Frustrating spins 1 on a centred cube

All 9 sites have spin s = 1. H = Σ J Sᵢ·Sⱼ over 20 bonds:
J = 3 on 1–9, 3–9, 5–9, 7–9
J = 2 on 1–2, 1–4, 1–6, 2–3, 2–7, 3–4, 3–8, 4–5, 5–6, 5–8, 6–7, 7–8
J = x on 2–9, 4–9, 6–9, 8–9
As x rises from 0, bound the first point x* at which the ground state's total spin changes.

Bounds are rounded outwards (lower ones down, upper ones up), and the intercepts and slopes of the states' lines are rounded up. Percentages come from the printed bounds.

Write H = A + xB. For x ≤ 0, Lieb–Mattis applies to the sublattices {1,3,5,7} and {2,4,6,8,9}, of spins 4×1 = 4 and 5×1 = 5, so S = 1. Let E be the lowest energy with S = 1, and F that of the other 9 sectors. Certified diagonalization (0.5 s) gives, at x = 0:
S | multiplets | energy ≥ | slope ⟨B⟩ ≤
0 | 232 | −38.553 | 2.928
1 | 603 | −44.221 | 3.899
2 | 750 | −40.775 | 3.812
3 | 672 | −35.599 | 3.676
4 | 468 | −28.681 | 3.488
The 5 sectors left out have energy ≥ −19.999.

Split B into solvable pieces, with S(…) summing spins:
  S₉·S(2,4,6,8) ≥ −1×(4 + 1) = −5
So B ≥ −5. By Weyl, F ≥ −40.775 − 5x while E's state at x = 0 gives E ≤ −44.22 + 3.899x, so x* ≥ 3.445/8.899 ≥ 0.387.

E and F are concave, so they lie above their chords and below their states' lines ⟨A⟩ + x⟨B⟩. The spin holds while one of E's lines is under F's chords, and has changed once one of F's lines is under E's chords. A coarse scan first finds the spin changed at x = 3, so start there.
x = 3: E ≥ −35.472 with line −30.971 − 1.499x, and F ≥ −35.594 (S = 0) with line −32.593 − 0.999x.
  −44.22 + 3.899x minus F's chord is −3.445 at 0 and 3.071 at 3, so x* ≥ 3×3.445/6.516 ≥ 1.58.
  −32.593 − 0.999x minus E's chord is 11.628 at 0 and −0.118 at 3, so x* ≤ 3×11.628/11.746 ≤ 2.97.
x = 2: E ≥ −36.693 with line −43.302 + 3.305x, and F ≥ −34.594 (S = 0) with line −32.593 − 0.999x.
  [0, 2] is safe: at worst, at 2, −36.692 < −34.594.
  −43.302 + 3.305x minus F's chord is −2.098 at 2 and 2.207 at 3, so x* ≥ 2 + 1×2.098/4.305 ≥ 2.48.
  −32.593 − 0.999x minus E's chord is 2.102 at 2 and −0.118 at 3, so x* ≤ 2 + 1×2.102/2.22 ≤ 2.95.
x = 2.7: E ≥ −35.243 with line −35.481 + 0.089x, and F ≥ −35.294 (S = 0) with line −32.593 − 0.999x.
  −35.481 + 0.089x minus F's chord is −0.709 at 2 and 0.0533 at 2.7, so x* ≥ 2 + 0.7×0.709/0.7623 ≥ 2.651.
  −32.593 − 0.999x minus E's chord is 2.102 at 2 and −0.0473 at 2.7, so x* ≤ 2 + 0.7×2.102/2.1493 ≤ 2.685.
x = 2.67: E ≥ −35.248 with line −36.012 + 0.287x, and F ≥ −35.264 (S = 0) with line −32.593 − 0.999x.
  −36.012 + 0.287x minus F's chord is −0.844 at 2 and 0.01829 at 2.67, so x* ≥ 2 + 0.67×0.844/0.86229 ≥ 2.655.
  −32.593 − 0.999x minus E's chord is 2.102 at 2 and −0.01233 at 2.67, so x* ≤ 2 + 0.67×2.102/2.11433 ≤ 2.667.
x = 2.66: E ≥ −35.2512 with line −36.1908 + 0.3533x, and F ≥ −35.2533 (S = 0) with line −32.5933 − 0.9999x.
  −36.1908 + 0.3533x minus F's chord is −0.8902 at 2 and 0.002278 at 2.66, so x* ≥ 2 + 0.66×0.8902/0.892478 ≥ 2.6583.
  −32.5933 − 0.9999x minus E's chord is 2.0999 at 2 and −0.001834 at 2.66, so x* ≤ 2 + 0.66×2.0999/2.101734 ≤ 2.6595.

So 2.6583 ≤ x* ≤ 2.6595. The width is 0.045% of the lower end, and Weyl's bound reached 15% of that end. To first order in x, S = 0 would cross at (−38.553 + 44.221)/(3.899 − 2.928) ≈ 5.84. Classical spins start to cant near 2.00. Further diagonalization finds a ground state with S = 0 at x = 2.67 and 3; S = 1 at x = 4, 6, 10 and 20.